Choosing N-representability conditions beyond P, Q and G: 9 electrons in 7 orbitals of the radical [O]N=C1COS1 with its C3–C4 bond stretched to 1.90 Å

The radical C₂H₂NO₂S (SMILES [O]N=C1COS1, with its heavy atoms numbered from the left), with its C3–C4 bond stretched from 1.51 to 1.90 Å. Bond lengths in Å: O1–N, N–C3 1.21. We keep 9 electrons in 7 localized ROHF/6-31G orbitals of the doublet, and freeze the other 44. Filled in the mean field: 1 = π(O1–N), 2 = σ(C3–C4), 3 = π(N–C3), 4 = p(S). Half filled: 5 = π*(O1–N). Empty: 6 = π*(N–C3), 7 = σ*(C3–C4).

H = Σ h_pq E_pq + ½ Σ (pq|rs)(E_pq E_rs − δ_qr E_ps), where E_pq = a_p†a_q + b_p†b_q, and a and b annihilate up and down electrons. Our bounds are for this finite model, defined by these rounded integrals, with h_pq = h_qp, (pq|rs) = (qp|rs) = (rs|pq) and all others zero. Repulsion integrals under 12 were replaced by their mean field. All energies are in millihartree.
h11 = −3357, h22 = −3096, h33 = −3442, h44 = −2370, h55 = −2779, h66 = −3044, h77 = −2506, h12 = 128, h13 = −1, h14 = 2, h15 = 254, h17 = −106, h23 = 1, h24 = −11, h25 = −130, h27 = −397, h34 = −32, h35 = −2, h36 = −127, h45 = 2, h46 = 207, h56 = −2, h57 = 105, h67 = 2
(11|11) = 564, (11|22) = 250, (11|33) = 442, (11|44) = 178, (11|55) = 498, (11|66) = 432, (11|77) = 263, (22|22) = 570, (22|33) = 350, (22|44) = 245, (22|55) = 231, (22|66) = 372, (22|77) = 522, (33|33) = 528, (33|44) = 226, (33|55) = 349, (33|66) = 508, (33|77) = 345, (44|44) = 473, (44|55) = 161, (44|66) = 244, (44|77) = 237, (55|55) = 581, (55|66) = 361, (55|77) = 236, (66|66) = 515, (66|77) = 364, (77|77) = 527
(13|13) = 17, (15|15) = 153, (16|16) = 15, (17|17) = 23, (23|23) = 17, (25|25) = 20, (26|26) = 24, (27|27) = 144, (36|36) = 152, (46|46) = 20, (57|57) = 26, (67|67) = 16
(11|15) = −40, (11|17) = 61, (11|25) = 47, (11|27) = 45, (11|34) = −22, (11|36) = 122, (11|46) = −45, (11|57) = −66, (22|12) = −14, (22|15) = −39, (22|17) = −34, (22|25) = −39, (22|27) = 45, (22|34) = 17, (22|36) = −88, (22|46) = −26, (22|57) = 42, (33|12) = −28, (33|15) = −89, (33|17) = 32, (33|25) = 21, (33|27) = 91, (33|36) = 47, (33|46) = −52, (33|57) = −31, (44|15) = −30, (44|27) = 23, (44|36) = −38, (44|46) = 46, (55|12) = 13, (55|15) = 101, (55|17) = 26, (55|25) = 58, (55|27) = 24, (55|34) = −15, (55|36) = 82, (55|46) = −35, (55|57) = −61, (66|12) = −24, (66|15) = −69, (66|17) = 26, (66|25) = 19, (66|27) = 99, (66|36) = 24, (66|46) = −49, (66|57) = −30, (77|15) = −49, (77|17) = −28, (77|25) = −39, (77|34) = 13, (77|36) = −67, (77|46) = −25, (77|57) = 44
(12|15) = 25, (12|27) = −23, (13|16) = 14, (15|17) = −29, (15|25) = 18, (15|27) = −14, (15|36) = −26, (17|36) = 41, (17|57) = −18, (23|26) = −19, (23|67) = −15, (25|27) = 24, (25|36) = 17, (25|57) = −19, (26|37) = −14, (26|67) = 17, (27|36) = −38, (27|46) = −13, (27|57) = −25, (34|36) = −27, (36|57) = −32

How cheaply can we bound the energy E of the lowest doublet to within 3? The variational 2-RDM (two-electron reduced density matrix) lower bound, or bootstrap, is a semidefinite program. Its unknowns are the one- and two-body moments (expectation values), and it minimizes ⟨H⟩ under conditions that the true state meets. The moments that it finds, the minimizer, need not be those of any state. They can be taken real, and averaged over spin rotations. For an open shell, averaging over rotations makes the program smaller but the bound weaker. We start with the sum rules ⟨N⟩ = 9, ⟨E_pq N⟩ = 9⟨E_pq⟩ and ⟨S²⟩ = ¾, and with ⟨O†O⟩ ≥ 0 for every O that removes two electrons (the P condition), adds two (Q) or moves one (G). At each step we try further conditions, going on to larger ones, up to a limit, if none gains much. We shortlist them by their results, and from that list keep the cheapest that meets the target, or else the cheapest that gains at least half as much as the best.

For orbital 1, say, α1 = a1†a1, β1 = b1†b1, α1′ = 1 − α1, n1 = E11, m1 = 2 − n1, q1 = n1 − 1, S1 is its spin, and s1 and d1 project on single and double occupation. A configuration lists the number of electrons in each orbital. The upper bound comes from a truncated configuration-interaction (CI) trial state, here CISD (up to two electrons moved from 2222100), at −16231.26. Its main configurations, with their weights rounded down, are 2222100 94.3%, 2202120 2.2%, 2022102 1.4%, 2122101 0.32%, 2112111 0.27%, 1212111 0.27%. We build several such states with the help of full CI, which is affordable here, and pick one with a small error. Full CI also guides the search, by showing how much is left to gain. Numbers are computed in floating point unless they are called proved. Proved bounds are rounded outwards. Unproved energies and gains can be off by 1 in their last digit, as we round them so that they add up. Working uses the printed numbers, an expectation value given without working uses the unrounded moments, and a 0 may be a small number rounded.

Step 1. P, Q and G give −16244.19, which leaves a gap of 12.93. We show a few of the moments, rounded, in units of 10⁻⁴. We mostly pick ones that differ a lot from the trial state's, or that a test below depends on.
moment | meaning | trial state | minimizer
d6 | π*(N–C3) doubly occupied | 233 | 305
m2n6 | holes in σ(C3–C4) times electrons in π*(N–C3) | 41 | 396
n6n7 | electrons in π*(N–C3) times electrons in σ*(C3–C4) | 76 | 445
S5·S6 | spin correlation of π*(O1–N) and π*(N–C3) | −1 | 116
S5·S7 | spin correlation of π*(O1–N) and σ*(C3–C4) | −6 | −97
E72² | a pair from σ(C3–C4) to σ*(C3–C4) | −2369 | −2684
E63E75 | electrons from π(N–C3) to π*(N–C3) and from π*(O1–N) to σ*(C3–C4) | 584 | 1211
Against the trial state, the minimizer changes the terms of H that move no electrons by +21.9. Among the others, it saves most on moving a pair from σ(C3–C4) to σ*(C3–C4) (−4.5), then two electrons from π(N–C3) and π*(O1–N) to π*(N–C3) and σ*(C3–C4) (−4.0), then two electrons from σ(C3–C4) and π(N–C3) to π*(N–C3) and σ*(C3–C4) (−3.5).

To find the numbered tests, we scan thousands of simple inequalities at the minimizer, and pick a few that it breaks, favouring short ones with a large estimated gain. For contrast, we sometimes add one that it meets.

(1) W = S3·S6 − S5·S6 vanishes unless π*(N–C3) has an unpaired electron. If only orbital 3 has one too, W ≥ −¾, and if only 5 has, W ≥ −¼. If both have, W is 0 in the quartet and ±½√3 in the doublets. So, rounding down, W ≥ −⅞ s6.
⟨⅞ s6 + S3·S6 − S5·S6⟩ = ⅞(117) + (−94) − 116 ≈ −108, which is impossible. The trial state gives 32. Mixing in 108/140 ≈ 77% of the trial state would repair it, so alone it can close at most that much of the gap.

(2) An odd number of electrons in π*(O1–N) leaves a net spin. With Y = q5 and T = 2 S3 − S5 + 2 S6, Y + 2Tz is odd, so its square is at least 1, and averaging over rotations gives 3Y² + 4T² ≥ 3.
⟨Y²⟩ = ⟨1 − s5⟩ = 10000 − 9826 = 174
⟨T²⟩ = ⟨3 s3 + ¾ s5 + 3 s6 − 4 S3·S5 + 8 S3·S6 − 4 S5·S6⟩ = 3(160) + ¾(9826) + 3(117) − 4(61) + 8(−94) − 4(116) = 6740.5
⟨3Y² + 4T² − 3⟩ = 3(174) + 4(6740.5) − 30000 = −2516, which is impossible. The trial state gives 670.

Erdahl's T2 condition is ⟨O†O + OO†⟩ ≥ 0 for any sum O of products of a creator followed by two annihilators. The three-body terms cancel. T2′ extends T2 by letting each of its two squares add its own single annihilators, on any of the same orbitals, to O. Braces limit O to some orbitals. Three sets in braces give the orbitals for each of O's three factors. Doublet or quartet limits O to that spin. We can ask that a few orbitals have a positive reduced density matrix, with only the electron numbers and spins that the other orbitals can complete. Its higher moments are new unknowns, shared with any other condition on those orbitals.
A condition's cost is its number of Lagrange multipliers: one for an equation or inequality, and r(r + 1)/2 for each spin block with r rows, which makes 3724 for P, Q and G. Its least eigenvalue is that of its matrix at the current minimizer, in the moments' units, with a row for each distinct product of operators. Its gain is the rise in the bound when we add it and solve again. A density matrix has a row for each allowed state. Higher moments are chosen to make the least eigenvalue as large as possible, even where kept conditions share them.
To search for good orbitals for a type of condition, we estimate the gains of many choices, solve with up to three of the most promising, and list the best. Other candidates may just take the orbitals of a numbered test. In all we solve with 14 conditions, and list 8.
condition | cost | least eigenvalue | gain
(1) alone | 1 | – | 0.15
quartet T2 on {2,5,7} | 45 | −58 | 0.89
density matrix of {3,5,6} | 104 | −12 | 0.53
(2) for every choice of orbitals | 105 | – | 0.35
T2 on {2,5,7}†{2,3}{3,6} | 276 | −124 | 1.65
density matrices of {1,5,7}, {2,3,6}, {2,5,7} and {3,5,6} | 416 | −12 | 3.03
T2′ on {2,5,7}†{2,3,6}{2,3,6} | 748 | −132 | 1.93
density matrix of {1,2,5,7} | 847 | −2.9 | 4.56
We keep the density matrices of {1,5,7}, {2,3,6}, {2,5,7} and {3,5,6}, and the gap falls to 9.90.

Step 2.
moment | meaning | trial state | minimizer
d6 | π*(N–C3) doubly occupied | 233 | 302
m2n6 | holes in σ(C3–C4) times electrons in π*(N–C3) | 41 | 361
n6n7 | electrons in π*(N–C3) times electrons in σ*(C3–C4) | 76 | 389
E72² | a pair from σ(C3–C4) to σ*(C3–C4) | −2369 | −2612
E32E76 | electrons from σ(C3–C4) to π(N–C3) and from π*(N–C3) to σ*(C3–C4) | 263 | 417

(3) This tests the amplitude for moving two electrons from σ(C3–C4) and π*(N–C3) to π(N–C3) and σ*(C3–C4) with the T2 operators u = b6†a3a6, v = b7†a2a6 and w = b7†a3a7, writing (u,v) for ⟨u†v + vu†⟩.
(u,u) = ⟨α3α6β6′ + α3′α6′β6⟩ = ⟨½ n6 − d6 + ⅔ S3·S6⟩ = ½(728) − 302 + ⅔(−82) ≈ 7.3
(v,v) = ⟨α2α6β7′ + α2′α6′β7⟩ = ⟨½ n6 − ¼ m2n6 + ¼ m2n7 − ¼ n6n7 + ⅓ S2·S6 + ⅓ S2·S7 + ⅓ S6·S7⟩ = ½(728) − ¼(361) + ¼(921) − ¼(389) + ⅓(11) + ⅓(1) + ⅓(−2) ≈ 410
(w,w) = ⟨α3α7β7′ + α3′α7′β7⟩ = ⟨½ n7 − d7 + ⅔ S3·S7⟩ = ½(608) − 223 + ⅔(4) ≈ 84
(u,v) = ⟨−a3†b7†b6a2⟩ = ⟨−⅓ E32E76 − ⅙ E72E36⟩ = −⅓(417) − ⅙(−111) = −120.5
(u,w) = ⟨−a6†b7†b6a7⟩ = ⟨⅔ S6·S7⟩ = ⅔(−2) ≈ −1.3
(v,w) = ⟨a3†a7†a6a2⟩ = ⟨⅙ E32E76 − ⅙ E72E36⟩ = ⅙(417) − ⅙(−111) = 88
For O = 7u + 2v − w, (O,O) = 49(7.3) + 4(410) + 84 + 28(−120.5) − 14(−1.3) − 4(88) ≈ −1626, which is impossible. The trial state gives 438.

We solve with 15 conditions, and list 8.
condition | cost | least eigenvalue | gain
(3) with any coefficients | 6 | −32 | 0.25
quartet T2 on {2,6,7}†{2,6,7}{3,6,7} | 171 | −39 | 0.45
T2 on {6,7}†{2,3}{6,7} | 172 | −32 | 0.26
T2 on {3,6}†{2,7}{3,6} | 172 | −68 | 1.10
quartet T2 on {2,3,6,7} | 300 | −41 | 0.86
T2′ on {3,6}†{2,7}{3,6} | 336 | −88 | 1.23
density matrices of {1,2,3}, {1,2,7}, {2,5,6} and {2,6,7} | 416 | −3.7 | 1.21
density matrix of {1,2,5,7} | 847 | −1.4 | 1.92
We keep T2 on {3,6}†{2,7}{3,6}, and the gap falls to 8.80.

Step 3.
moment | meaning | trial state | minimizer
n6 | electrons in π*(N–C3) | 554 | 749
m2n6 | holes in σ(C3–C4) times electrons in π*(N–C3) | 41 | 290
n6n7 | electrons in π*(N–C3) times electrons in σ*(C3–C4) | 76 | 334
E62E73 | electrons from σ(C3–C4) to π*(N–C3) and from π(N–C3) to σ*(C3–C4) | 378 | 780
E63E75 | electrons from π(N–C3) to π*(N–C3) and from π*(O1–N) to σ*(C3–C4) | 584 | 1038

(4) Let T = S3 + S4 + S6, the spin of π(N–C3), p(S) and π*(N–C3), and R = S − T. They must couple to spin ½, so T·S = ½(S² + T² − R²) is 0 if T² = 0, and otherwise has these ranges: T² = ¾, −¼ to ¾; T² = 2, −½ to 1; T² = 15/4, −¾ to 5/4. So T² − T·S ≥ 0.
⟨T·R⟩ = ⟨S1·S3 + S2·S3 + S3·S5 + S3·S7 + S1·S4 + S2·S4 + S4·S5 + S4·S7 + S1·S6 + S2·S6 + S5·S6 + S6·S7⟩ = 10 + (−33) + 13 + (−6) + 1 + 2 + 2 + (−2) + 3 + 7 + 12 + (−21) = −12
With T·S = T² + T·R, ⟨T² − T·S⟩ = ⟨−T·R⟩ = 12, so it holds. The trial state gives 36.

T1 is like T2, but for products of three annihilators.
We solve with 14 conditions, and list 7.
condition | cost | least eigenvalue | gain
(4) for every choice of orbitals | 35 | – | 0.00
density matrix of {2,6,7} | 104 | −1.4 | 0.57
density matrices of {1,2,7} and {2,6,7} | 208 | −1.7 | 0.82
T1 on {2,7}{1,2,7}{2,3,6,7} | 281 | −29 | 0.33
quartet T2 on {1,2,5,7} | 300 | −24 | 0.45
T2′ on {3,5,6}†{2,5,7}{2,5,7} | 748 | −55 | 0.30
density matrix of {1,2,5,7} | 847 | −1.4 | 1.95
We keep the density matrix of {1,2,5,7}, and the gap falls to 6.85.

Step 4.
moment | meaning | trial state | minimizer
n6 | electrons in π*(N–C3) | 554 | 711
m2n6 | holes in σ(C3–C4) times electrons in π*(N–C3) | 41 | 216
n6n7 | electrons in π*(N–C3) times electrons in σ*(C3–C4) | 76 | 302
E63² | a pair from π(N–C3) to π*(N–C3) | −2919 | −3085
E63E75 | electrons from π(N–C3) to π*(N–C3) and from π*(O1–N) to σ*(C3–C4) | 584 | 1017
Against the trial state, the minimizer changes the terms of H that move no electrons by +14.7. Among the others, it saves most on moving two electrons from π(N–C3) and π*(O1–N) to π*(N–C3) and σ*(C3–C4) (−2.8), then a pair from π(N–C3) to π*(N–C3) (−2.5), then a pair from σ(C3–C4) to σ*(C3–C4) (−2.5).

We solve with 29 conditions, and list 12. From a long list like this one we also drop some at random, but never the best of all.
condition | cost | least eigenvalue | gain
quartet T2 on {2,3,5} | 45 | −2.7 | 0.00
density matrix of {2,3,5} | 104 | −1.9 | 0.06
density matrices of {1,2,7} and {2,6,7} | 208 | −0.50 | 0.30
density matrices of {2,3,5} and {3,6,7} | 208 | −1.9 | 0.07
T2 on {3,4,6}†{2,5}{1,2,5,7} | 786 | −56 | 0.34
density matrix of {2,3,6,7} | 847 | −1.1 | 0.94
T1 on {2,3,5,6,7} | 875 | −50 | 0.31
density matrices of {1,2,3,5} and {2,3,6,7} | 1694 | −1.1 | 1.30
quartet T2 on {2,3,4,5,6,7}†{2,5,6,7}{3,5,6,7} | 1830 | −36 | 0.65
T1 on {1,2,3,5,6,7} | 2695 | −63 | 0.85
T2′ on {2,3,6,7} | 2928 | −41 | 0.35
T2 on {2,3,6,7}†{2,3,5,6,7}{2,3,5,6,7} | 5870 | −65 | 0.85
We keep the density matrix of {2,3,6,7}, and the gap falls to 5.91.

Step 5.
moment | meaning | trial state | minimizer
m3 | holes in π(N–C3) | 538 | 654
n6 | electrons in π*(N–C3) | 554 | 686
n6n7 | electrons in π*(N–C3) times electrons in σ*(C3–C4) | 76 | 214
E63² | a pair from π(N–C3) to π*(N–C3) | −2919 | −3085
E72² | a pair from σ(C3–C4) to σ*(C3–C4) | −2369 | −2552

We solve with 9 conditions, and list 6.
condition | cost | least eigenvalue | gain
density matrices of {1,2,3}, {1,2,4}, {1,2,6} and {1,3,4} | 416 | 0.01 | 0.00
density matrices of {1,2,3,5} and {2,3,6,7} | 1694 | −0.65 | 0.36
quartet T2 on {1,2,3,5,6,7} | 4095 | −23 | 0.52
all of T1 | 6958 | −49 | 0.75
T2′ on {1,3,5,6,7} | 10455 | −47 | 0.54
T2′ on {1,2,3,5,6,7}†{2,3,5,6}{2,3,5,6,7} | 14076 | −96 | 1.60
We keep T2′ on {1,2,3,5,6,7}†{2,3,5,6}{2,3,5,6,7}, and the gap falls to 4.31.

Step 6.
moment | meaning | trial state | minimizer
m3 | holes in π(N–C3) | 538 | 622
n6 | electrons in π*(N–C3) | 554 | 657
n7 | electrons in σ*(C3–C4) | 483 | 564
E63² | a pair from π(N–C3) to π*(N–C3) | −2919 | −3074
E72² | a pair from σ(C3–C4) to σ*(C3–C4) | −2369 | −2509

We solve with 6 conditions, and list 5.
condition | cost | least eigenvalue | gain
density matrices of {1,2,3}, {1,2,4}, {1,2,6} and {3,4,6} | 416 | −0.07 | 0.02
T2 on {1,3,4}†{1,3,4}{1,3,5,6,7} | 3747 | −3.5 | 0.01
all of T1 | 6958 | −9.6 | 0.16
quartet T2 on {1,2,3,5,6,7}†{1,3,4,5,6,7}{2,3,4,5,6,7} | 8001 | −4.1 | 0.11
T2′ on {1,2,3,5,6,7} | 30201 | −29 | 1.21
We keep T2′ on {1,2,3,5,6,7}, and the gap falls to 3.10.

In one more step we solve with 3 conditions, but the one that we would keep narrows the gap by under 1%. We stop without it.

These six additions cost 46559, and fall short of the target. Leaving out each addition in turn would lose 0.00, 0.00, 0.10, 0.07, 0.00 and 1.21. For comparison, P, Q and G would leave 6.82 with all of T1 at a cost of 6958, or 2.63 with all of T2′ at a cost of 74781.

For the member of the multiplet with Sz = S, which S₊ annihilates, instead of the average over rotations, P, Q and G alone would cost 10675 and leave an energy gap of 7.81.

For the conditions that we kept, the Lagrange multipliers write H as a constant plus terms with nonnegative expectation values (a sum-of-squares certificate, too long to print). Rounding them and the trial state, checking in exact arithmetic and rounding the result outwards proves −16234.36 ≤ E ≤ −16231.25.
Evaluating the certificate in the trial state shows where the remaining gap is, rounded so as to add up: 0.18 in Q, 0.82 in G, 0.02 in the density matrices of {1,5,7}, {2,3,6}, {2,5,7} and {3,5,6}, 0.12 in the density matrix of {1,2,5,7}, 0.04 in the density matrix of {2,3,6,7} and 1.92 in T2′ on {1,2,3,5,6,7}. The other conditions have under 0.01 each. Full CI gives −16233.37, so 2.11 of the gap is the trial state's own error.